Bounds on the lowest ²Σ⁺ and ⁴Σ⁺ levels of He₄H₂⁷⁺ (line, R = 1.25 bohr)

Three electrons move in the continuum around fixed nuclei: He(1), He(2), He(3), H(1), H(2) and He(4) lie on a line in that order, with spacing R, where R = 1.25. In atomic units Ĥ = h₁ + h₂ + h₃ + 1/r₁₂ + 1/r₁₃ + 1/r₂₃, with h = −∇²/2 − 2/r_He(1) − 2/r_He(2) − 2/r_He(3) − 1/r_H(1) − 1/r_H(2) − 2/r_He(4). Energies omit the nuclear repulsion, 1/1.25 + 2·2/1.25 + 2·4/1.25 + 3·2/2.5 + 4/2.5 + 2·2/3.75 + 4/3.75 + 2/5 + 4/5 + 4/6.25 ≈ 18.373. The point group is C∞v, of whose rotations about the z axis only multiples of 45° are used to sort the states. In each of the sectors ²Σ⁺ (totally symmetric) and ⁴Σ⁺, the levels are E₀ ≤ E₁ ≤ …, with each multiplet counted once. Enclose E₀.

Bounds are rounded outwards (lower ones and ρ down, upper ones up). Percentage gaps come from the printed numbers.

The simplest bound unites the centres. With the hydrogen-like g_A = −∇²/2 − 10/r_A, h = (1/5)g_He(1) + (1/5)g_He(2) + (1/5)g_He(3) + (1/10)g_H(1) + (1/10)g_H(2) + (1/5)g_He(4), so dropping the repulsion and filling each g's shells gives at least −112.5 for doublets (1s² 2s) and −75 for quartets (1s 2s 2p). The states of h below −2.56 are counted by the eigenvalues above 1 of its Birman–Schwinger kernel. Expanding that in 2310 Sturmians, with a bound on the rest, shows that eigenvalue number 17 is at most 0.979, so there are only 16: 8×σ + 3×π + δ. Gaussian orbitals |i⟩ approximate those, and 2×π + 3×σ more allow for correlation. Bounds on their residuals prove h ≥ Σ eᵢ|i⟩⟨i| − 2.56(1 − P), where P projects on all 23. These are the main ones used below, with their radius about the centre of charge, their mean inverse distance from each kind of centre (which shows where they sit) and their e:

orbital | √⟨r²⟩ | ⟨1/r_He(1)⟩ | ⟨1/r_He(2)⟩ | ⟨1/r_He(3)⟩ | ⟨1/r_H(1)⟩ | ⟨1/r_H(2)⟩ | ⟨1/r_He(4)⟩ | e
1σ | 1.51 | 0.69 | 1.63 | 1.35 | 0.54 | 0.31 | 0.22 | −6.522
2σ | 1.78 | 0.95 | 1.10 | 1.37 | 0.66 | 0.35 | 0.24 | −5.668
3σ | 2.54 | 0.73 | 0.54 | 0.50 | 0.74 | 0.84 | 0.82 | −4.771
4σ | 2.83 | 0.96 | 0.72 | 0.53 | 0.46 | 0.63 | 0.94 | −4.604
5σ | 2.3 | 0.46 | 0.56 | 0.75 | 0.98 | 0.73 | 0.85 | −4.088
1π | 1.8 | 0.50 | 0.77 | 0.77 | 0.50 | 0.32 | 0.23 | −3.827
1δ | 2.4 | 0.37 | 0.49 | 0.51 | 0.42 | 0.31 | 0.23 | −2.639

Without repulsion a configuration has its bare energy, the sum of its e. Bazley's projection restores part of the repulsion: by Cauchy–Schwarz, 1/r₁₂ is at least the operator that is (Q r₁₂ Q)⁻¹ on a set Q of orbital pairs and 0 elsewhere. One use of it is to split Ĥ into pairs, as half the sum of hᵢ + hⱼ + 2/rᵢⱼ. Each term is then above −11.050 (³Σ⁺) as a triplet and −11.314 (¹Σ⁺) as a singlet. That gives (3/4)(−11.050 − 11.314) ≥ −16.773 for doublets, which have on average 3/2 pairs of each kind, and (3/2)(−11.050) ≥ −16.575 for quartets, whose three pairs are all triplets. With the three projected repulsions kept together, a state with an electron outside P is only known to lie above the other two electrons' bound plus that electron's −2.56. That is a ceiling on the bounds, at −12.100 − 2.56 = −14.660 for doublets and −11.599 − 2.56 = −14.159 for quartets. With all pairs in Q, the sectors with the lowest bounds are:

sector | lowest configuration | bare | configurations | E₀ ≥
²Σ⁺ | (1σ)² 2σ | −6.522 − 6.522 − 5.668 = −18.712 | 751 | −16.422
²Π | (1σ)² 1π | −6.522 − 6.522 − 3.827 = −16.871 | 850 | −14.742
²Δ | (1σ)² 1δ | −6.522 − 6.522 − 2.639 = −15.683 | 447 | ceiling
⁴Σ⁺ | 1σ 2σ 3σ | −6.522 − 5.668 − 4.771 = −16.961 | 285 | −15.767
⁴Π | 1σ 2σ 1π | −6.522 − 5.668 − 3.827 = −16.017 | 385 | −14.295
⁴Δ | 1σ 2σ 1δ | −6.522 − 5.668 − 2.639 = −14.829 | 190 | ceiling
⁴Σ⁻ | 1σ (1π)² | −6.522 − 3.827 − 3.827 = −14.176 | 186 | ceiling

The next bare energies in ²Σ⁺ are 1σ (2σ)² at −17.858, (1σ)² 3σ at −17.815 and (1σ)² 4σ at −17.648. The next bare energies in ⁴Σ⁺ are 1σ 2σ 4σ at −16.794, 1σ 2σ 5σ at −16.278 and 1σ 3σ 4σ at −15.897. With Q limited to pairs of the lowest orbitals (110 s in all), the ceiling and the first two levels' bounds are:

orbitals | ²Σ⁺ ceiling | E₀ ≥ | E₁ ≥ | ⁴Σ⁺ ceiling | E₀ ≥ | E₁ ≥
2 | −14.739 | −16.951 | −16.784 | −14.207 | −16.419 | −16.252
3 | −14.730 | −16.775 | −16.549 | −14.195 | −16.240 | −15.738
4 | −14.714 | −16.524 | −16.324 | −14.180 | −15.798 | −15.709
7 | −14.702 | −16.500 | −16.306 | −14.174 | −15.785 | −15.283
11 | −14.689 | −16.472 | −16.291 | −14.168 | −15.777 | −15.259
16 | −14.687 | −16.466 | −16.288 | −14.167 | −15.776 | −15.257
19 | −14.672 | −16.445 | −16.271 | −14.161 | −15.769 | −15.236
23 | −14.660 | −16.422 | −16.258 | −14.159 | −15.767 | −15.230

For a normalized ψ of K symmetrized correlated Gaussians, λ = ⟨Ĥ⟩ is an upper bound and r = (Ĥ − λ)ψ is the residual. If λ < ρ ≤ E₁, then (Ĥ − E₀)(Ĥ − ρ) ≥ 0, which gives Temple's E₀ ≥ λ − ‖r‖²/(ρ − λ). Even with half its kinetic energy, h is certified to stay above −10.9. So with T the electrons' kinetic energy and any s > 0, Ĥ + c ≥ (T + s)/2 for c = 32.7 + s/2. Dividing the product by Ĥ + c discounts the residual's short wavelengths, and gives the weighted bound E₀ ≥ λ − μ(ρ + c)/(ρ − λ) for a certified μ ≥ 2⟨r|(T + s)⁻¹|r⟩. Both norms are rounded up far enough to cover the rounding of λ.

In ²Σ⁺, Lehmann's matrix form of both bounds treats two Ritz functions together, which only needs ρ ≤ E₂. Bazley's bound on that level is −15.840. With ρ = −15.84, s = 5 and c = 35.2, the bounds on E₀ are:

K | λ₀ | λ₁ | unweighted bound | weighted bound | seconds
16 | −16.027 | −15.907 | −203.0 | −32.109 | 1.8
32 | −16.181 | −16.059 | −64.2 | −25.047 | 4.9
64 | −16.264 | −16.130 | −42.9 | −20.651 | 17
128 | −16.300 | −16.165 | −32.0 | −17.984 | 60
256 | −16.313 | −16.178 | −24.91 | −16.812 | 210

⁴Σ⁺ has ρ = −15.23, s = 5 and c = 35.2:

K | λ | ‖r‖² | μ | Temple's bound | weighted bound | seconds
4 | −15.247 | 14.7 | 0.479 | −880.0 | −577.932 | 0.2
8 | −15.462 | 11.8 | 0.300 | −66.4 | −41.286 | 0.4
16 | −15.611 | 10.5 | 0.179 | −43.2 | −24.994 | 1.0
32 | −15.687 | 7.71 | 0.0822 | −32.6 | −19.279 | 2.8
64 | −15.721 | 5.12 | 0.0330 | −26.2 | −17.064 | 11
128 | −15.734 | 3.13 | 0.0115 | −21.95 | −16.190 | 46
256 | −15.739 | 1.67 | 0.00284 | −19.02 | −15.851 | 200

In the last row ρ − λ = 0.509, so the weighted bound subtracts 0.00284·19.97/0.509 ≤ 0.112.

Here are the lower bounds together. In brackets is each one's gap to the best upper bound, relative to the ionization energy (the ion's ground energy, from a separate trial function, less this level's upper bound: −12.048 + 16.313 = 4.265 for ²Σ⁺) and the mean electron repulsion (1.104 for ⁴Σ⁺).

method | ²Σ⁺ | ⁴Σ⁺
united centres | −112.5 (2255%) | −75 (5368%)
bare | −18.712 (56%) | −16.961 (111%)
pairs | −16.773 (11%) | −16.575 (76%)
Bazley, 23 orbitals | −16.422 (2.6%) | −15.767 (2.5%)
Temple | −24.91 (202%) | −19.02 (297%)
weighted | −16.812 (12%) | −15.851 (10%)
E₀ ∈ | [−16.422, −16.313] | [−15.767, −15.739]

⁴Σ⁺ − ²Σ⁺ is in [0.546, 0.683], and the first row whose bound on ⁴Σ⁺ proves that order is "Bazley, 23 orbitals". Adding at least 18.373 for the centres puts ²Σ⁺ above 1.951, at least 7.951 above separated ground-state He⁺ + He⁺ + He⁺ + He²⁺ + H⁺ + H⁺ (−2 − 2 − 2 = −6). Adding at least 18.373 for the centres puts ⁴Σ⁺ above 2.606, at least 8.606 above separated ground-state He⁺ + He⁺ + He⁺ + He²⁺ + H⁺ + H⁺. The lowest doublet is ²Σ⁺, as the same methods give ²Π ≥ −14.742 and at least −14.660 in every other sector. The lowest quartet is ⁴Σ⁺, as the same methods give ⁴Π ≥ −14.295 and at least −14.159 in every other sector. The last trial functions have these means, which are not bounds (Σ runs over the electrons or their pairs, and equivalent centres are averaged):

state | kinetic energy | r₁₂ | Σ1/rᵢⱼ | Σ1/r_He(1) | Σ1/r_He(2) | Σ1/r_He(3) | Σ1/r_H(1) | Σ1/r_H(2) | Σ1/r_He(4)
²Σ⁺ | 5.616 | 2.15 | 1.981 | 2.374 | 3.651 | 3.432 | 1.826 | 1.214 | 0.979
⁴Σ⁺ | 6.301 | 3.50 | 1.104 | 2.008 | 2.777 | 2.941 | 1.710 | 1.728 | 2.126